Bose–Hubbard model on the ABB chain at filling 2

Each site of the infinite ABB chain (the pattern A, B, B repeats) holds any number of bosons, n = b†b. An A site (1/3 of all) has 2 AB bonds, and a B site has 1 AB bond and 1 BB bond.
H = −Σ_AB K_ij − Σ_BB K_ij + Σ u_i, with K_ij = b_i†b_j + h.c. and u = 8n(n − 1), to which B sites add 12n.
Bound e, the lowest energy per site at mean density ⟨n⟩ = 2.

Bounds and percentage ranges are rounded outwards (lower ends down, upper ends up). Gaps and other percentages come from the printed numbers.

Anderson's bound writes H as a sum of overlapping cluster Hamiltonians h, each at least its lowest level. A chemical potential handles the density: replacing u by v = u − 30n shifts e by −60. Each h conserves N = Σ n, so small N can be diagonalized (levels at or near the minimum are rounded down, to certified floors). For the tail of large N, h is bounded by a sum of one-site floors, since ±K_ij ≤ n_i + n_j.
An AB bond, from A to B, has h = −K₁₂ + ½v₁ + ½v₂. On |0, 4⟩, |1, 3⟩, |2, 2⟩, |3, 1⟩, |4, 0⟩ it is [12, −2, 0, 0, 0; −2, −18, −√6, 0, 0; 0, −√6, −32, −√6, 0; 0, 0, −√6, −30, −2; 0, 0, 0, −2, −12]. For N = 0…5 the lowest levels are 0, −15.162, −24.839, −31.867, −33.9643, −32.866. For whole n the floor is 4n² − 20n ≥ 8n − 48 on A and 4n² − 14n ≥ 8n − 30 on B, so h ≥ 8N − 78, which is at least −30 from N = 6 on.
A BB bond has h = −K₁₂ + ½(v₁ + v₂). On |2, 2⟩, |3, 1⟩, |4, 0⟩ (symmetrized) it is [−20, −2√3, 0; −2√3, −12, −2; 0, −2, 12]. For N = 0…4 the lowest levels are 0, −10, −18.472, −21.165, −21.3064. For whole n the floor is 4n² − 14n ≥ 5n − 22 on each end, so h ≥ 5N − 44, which is at least −19 from N = 5 on.
So e ≥ 60 + 2/3 × (−33.9643) + 1/3 × (−21.3064) ≥ 30.255.

For the star of bonds around an A site, let h be 0.93u − 28.3n at the centre, plus the mean of 0.52u − 15.8n − 1.42K over its 2 AB neighbours. For N = 0…8 the lowest levels are 0, −28.343, −41.949, −47.295, −52.095, −54.05, −54.8401, −53.917, −50.971. For whole n the floor is 7.44n² − 37.16n ≥ 3n − 53.52 on the centre and 2.08n² − 7.57n ≥ 3n − 12.99 on each of 2 tips, so h ≥ 3N − 79.5, which is at least −52.5 from N = 9 on.
For the star of bonds around a B site, let h be 0.5u − 14.9n at the centre, plus 0.035u − 0.7n − 0.29K for its AB neighbour, plus 0.24u − 6.9n − 0.5K for its BB neighbour. For N = 0…9 the lowest levels are 0, −8.961, −13.139, −14.724, −15.539, −15.8826, −15.854, −15.402, −14.45, −12.973. For whole n the floor is 4n² − 13.69n ≥ 1.5n − 14.38 on the centre, 0.28n² − 1.27n ≥ 1.5n − 6.85 on one tip and 1.92n² − 6.44n ≥ 1.5n − 8.2 on one tip, so h ≥ 1.5N − 29.43, which is at least −14.43 from N = 10 on.
The stars add up to H with u replaced by u − 29.7n, so e ≥ 59.4 + 1/3 × (−54.8401) + 2/3 × (−15.8826) ≥ 30.531.

Trial states bound e from above. The best Gutzwiller product of one-site states that was found has probabilities P(0), P(1), … ≈ <0.001, 0.012, 0.575, 0.402, 0.011, <0.001, … with |⟨b⟩| = 1.09 on A, and 0.002, 0.239, 0.723, 0.036, <0.001, … with |⟨b⟩| = 0.89 on B. From its unrounded amplitudes, on-site energy 33.086 and hopping −1.828 give e ≤ 31.258. Products of clusters of 2 sites, holding 1/2 of the AB bonds and 1/2 of the BB bonds, give 31.104. A pair gas starts from n = 2 everywhere, with energy 32. Exciting a bond to the normalized first-order correction to its two sites costs Δ = 4.48 and 16, with matrix element τ = 1.6√3 and 2√3 on AB and BB bonds. Let ψ be the square root of a distribution that excites disjoint bonds with weight y² each, y = 0.39 and 0.19. As ψ ≥ 0 and no off-diagonal element of H is positive, other hops can be dropped, and a bond that is excited with probability w adds at most w(Δ − 2τ/y). The monomer–dimer recursion gives w ≥ 0.11382 and 0.027369. With 2/3 and 1/3 bonds per site that adds at most −0.9251, so e ≤ 31.075. Matrix-product states of bond dimension 2, 4, 8 and 12 give 30.965, 30.832, 30.824 and 30.823.

In the table, a cluster's bonds first have equal weights within a class, each with its share of its ends. Then each u, n and bond gets its own weight. The chemical potential is optimized for every entry. Sectors up to the listed N are certified one by one, on symmetric states, which hold the lowest level by Perron–Frobenius. Gaps from the reweighted bounds to 30.823 are relative to T = 2.05, the size of the hopping energy in the matrix-product state.
clusters | sites | N ≤ | states in the largest sector | e ≥ (equal) | e ≥ (reweighted) | gap | seconds
bonds | 2, 2 | 24 | 25 | 30.255 | 30.403 | 20% | 0.3
stars | 3, 3 | 10 | 66 | 30.527 | 30.551 | 13% | 0.4
4 consecutive sites | 4, 4 | 12 | 455 | 30.657 | 30.719 | 5.1% | 1
5 consecutive sites | 5, 5 | 15 | 3876 | 30.691 | 30.758 | 3.2% | 3
6 consecutive sites | 6, 6 | 22 | 80730 | 30.711 | 30.772 | 2.5% | 470

For the 6 consecutive sites, leaving the weights of n, of u or of the bonds unoptimized gives 30.733, 30.732 or 30.724. With all weights free, also making equivalent sites agree on every P(n) up to n = 5 is inconclusive, as that search ended with a weaker bound. Thus 30.772 ≤ e ≤ 30.823, and the Gutzwiller bound is too high by 21% to 24% of T.

With the hopping scaled by s, using reweighted 5 consecutive sites:
s | e ≥ | Gutzwiller e ≤ | its largest |⟨b⟩|
1/4 | 31.913 (limited by the tail) | 32.000 | 0
1/2 | 31.659 | 31.950 | 0.74
3/4 | 31.263 | 31.669 | 0.99
5/4 | 30.178 | 30.764 | 1.15
3/2 | 29.543 | 30.206 | 1.20
2 | 28.154 | 28.954 | 1.27
As e is concave in s, the true hopping energy at s = 1 is at least (29.543 − 30.823)/0.5 = −2.56 and at most (30.823 − 31.263)/0.25 = −1.76.